Weighted Anderson clusters for the spin-½ Heisenberg chain of linear tetramers

Each cell n ∈ ℤ has spins aₙ, bₙ, cₙ and dₙ of length ½ (ħ = 1), and

H = Σₙ [aₙ·bₙ + cₙ·dₙ + 2 bₙ·cₙ − dₙ·aₙ₊₁].

Bound the ground-state energy per cell, e, by sharing each coupling among its copies in a finite cluster, equally and then optimally.

Gaps and percentage ranges come from the printed, rounded bounds, and the ranges are rounded outwards (lower ends down, upper ends up).

If the translates of K add up to H, then e is at least K's lowest level. All bounds are verified and rounded outwards. On the consecutive sites a₁, b₁, c₁, d₁, a₂ (written a₁…a₂), equal shares give

K = a₁·b₁ + c₁·d₁ + 2 b₁·c₁ − d₁·a₂.

The sectors of K begin at −2.163 for total spin ½ (5 multiplets), −1.859 for 3/2 (4) and 0.75 for 5/2 (1). So e ≥ −2.163.

On a₁…c₂, equal shares give

K = (1/2) (a₁·b₁ + a₂·b₂) + c₁·d₁ + b₁·c₁ + b₂·c₂ − d₁·a₂.

The sectors of K begin at −2.2312 for total spin ½ (14 multiplets), −1.947 for 3/2 (14), −0.776 for 5/2 (6) and 0.75 for 7/2 (1). So e ≥ −2.232.

The lowest multiplet has ⟨a₁·b₁⟩ = −0.57 and ⟨a₂·b₂⟩ = −0.21; ⟨b₁·c₁⟩ = −0.40 and ⟨b₂·c₂⟩ = −0.70. To first order, moving part of a positive coupling to a copy with a higher mean raises the level. Optimizing and rounding gives

K = 0.5 a₁·b₁ + 0.5 a₂·b₂ + c₁·d₁ + 1.5 b₁·c₁ + 0.5 b₂·c₂ − d₁·a₂.

The sectors of K begin at −2.1444 for total spin ½, −1.949 for 3/2, −1.230 for 5/2 and 0.75 for 7/2. So e ≥ −2.145. This cluster's −2.144 in the table below uses the shares before rounding.

Matrix-product states of bond dimension χ give e ≤ −2.051 (χ = 2), −2.110 (χ = 4), −2.1174 (χ = 8) and −2.1176 (χ = 16 to 48). For 13 of the 36 clusters tried, picked by their results, the table has the lower bound with equal shares, that level's total spin, and the bound with optimized shares. A gap is the distance to −2.1176 as a fraction of |e| ≈ 2.1176.

cluster | spins | states | equal shares | total spin | gap | optimized | gap | time
a₁…a₂ | 5 | 32 | −2.163 | ½ | 2.1% | −2.163 | 2.1% | 0.01 s
d₁…a₃ | 6 | 64 | −2.157 | 0 | 1.9% | −2.157 | 1.9% | 0.02 s
a₁…c₂ | 7 | 128 | −2.232 | ½ | 5.4% | −2.144 | 1.2% | 0.03 s
a₁…d₂ | 8 | 256 | −2.158 | 0 | 1.9% | −2.144 | 1.2% | 0.08 s
a₁…a₃ | 9 | 512 | −2.143 | ½ | 1.2% | −2.130 | 0.59% | 0.06 s
a₁…b₃ | 10 | 1024 | −2.223 | 0 | 5.0% | −2.130 | 0.59% | 0.1 s
b₁…c₃ | 10 | 1024 | −2.181 | 0 | 3.0% | −2.139 | 1.0% | 0.1 s
c₁…d₃ | 10 | 1024 | −2.223 | 0 | 5.0% | −2.130 | 0.59% | 0.1 s
d₁…a₄ | 10 | 1024 | −2.130 | 1 | 0.59% | −2.1239 | 0.30% | 0.1 s
c₁…a₄ | 11 | 2048 | −2.223 | ½ | 5.0% | −2.1239 | 0.30% | 0.2 s
b₁…a₄ | 12 | 4096 | −2.175 | 1 | 2.7% | −2.1225 | 0.23% | 0.5 s
a₁…a₄ | 13 | 8192 | −2.135 | ½ | 0.82% | −2.1218 | 0.20% | 1 s
d₁…a₅ | 14 | 16384 | −2.128 | 0 | 0.49% | −2.1214 | 0.18% | 4 s

So −2.1214 ≤ e ≤ −2.1176. The lower bound comes from the row d₁…a₅, by a separate certificate that is not printed. Optimized, d₁…a₄ already beats the −2.128 of 14 spins with equal shares. The cluster b₁…c₃, which cuts a₁·b₁ on the left and c₃·d₃ on the right, leaves an optimized gap of 0.0214, which is 3.4 times the 0.0063 of d₁…a₄, which cuts c₁·d₁ on the left and a₄·b₄ on the right. On d₁…a₄ optimizing gains 0.0061. With the rest kept equal, reweighting aₙ·bₙ and cₙ·dₙ alone recovers 4% of the unrounded gain; bₙ·cₙ alone, under 0.1%; dₙ·aₙ₊₁ alone, 80% (separate gains need not add up).

On d₁…a₅, the rounded shares below, listed from left to right, prove e ≥ −2.1215. This cluster's −2.1214 in the table above uses the shares before rounding. At the optimum, some state of the lowest level gives all copies of a term one mean. The means are uncertified.

term | copies' means at equal shares | new shares | common mean at the optimum | trial state
aₙ·bₙ | −0.42, −0.43, −0.42 | 0.18, 0.51, 0.31 | −0.421 | −0.423
cₙ·dₙ | −0.42, −0.43, −0.42 | 0.31, 0.51, 0.18 | −0.421 | −0.423
bₙ·cₙ | −0.55, −0.54, −0.55 | 0.49, 1.03, 0.48 | −0.545 | −0.543
dₙ·aₙ₊₁ | 0.21, 0.17, 0.17, 0.21 | −0.08, −0.42, −0.42, −0.08 | 0.190 | 0.185

The classical energy is −1.25, so fluctuations deepen it by 69.4 to 69.8%. Linear spin-wave theory gives −2.0082, above [−2.1214, −2.1176].

With coupling J on dₙ·aₙ₊₁, the cluster a₁…c₂ has these rounded best shares. The upper bounds use χ ≤ 16.

J | equal-share bound | shares of aₙ·bₙ | bₙ·cₙ | e ≥ | e ≤
−0.25 | −2.109 | 0.5, 0.5 | 1.5, 0.5 | −2.0163 | −2.0104
−0.5 | −2.142 | 0.5, 0.5 | 1.5, 0.5 | −2.052 | −2.036
−1.5 | −2.336 | 0.25, 0.75 | 1.25, 0.75 | −2.250 | −2.217
−2 | −2.447 | 0.25, 0.75 | 1.25, 0.75 | −2.361 | −2.325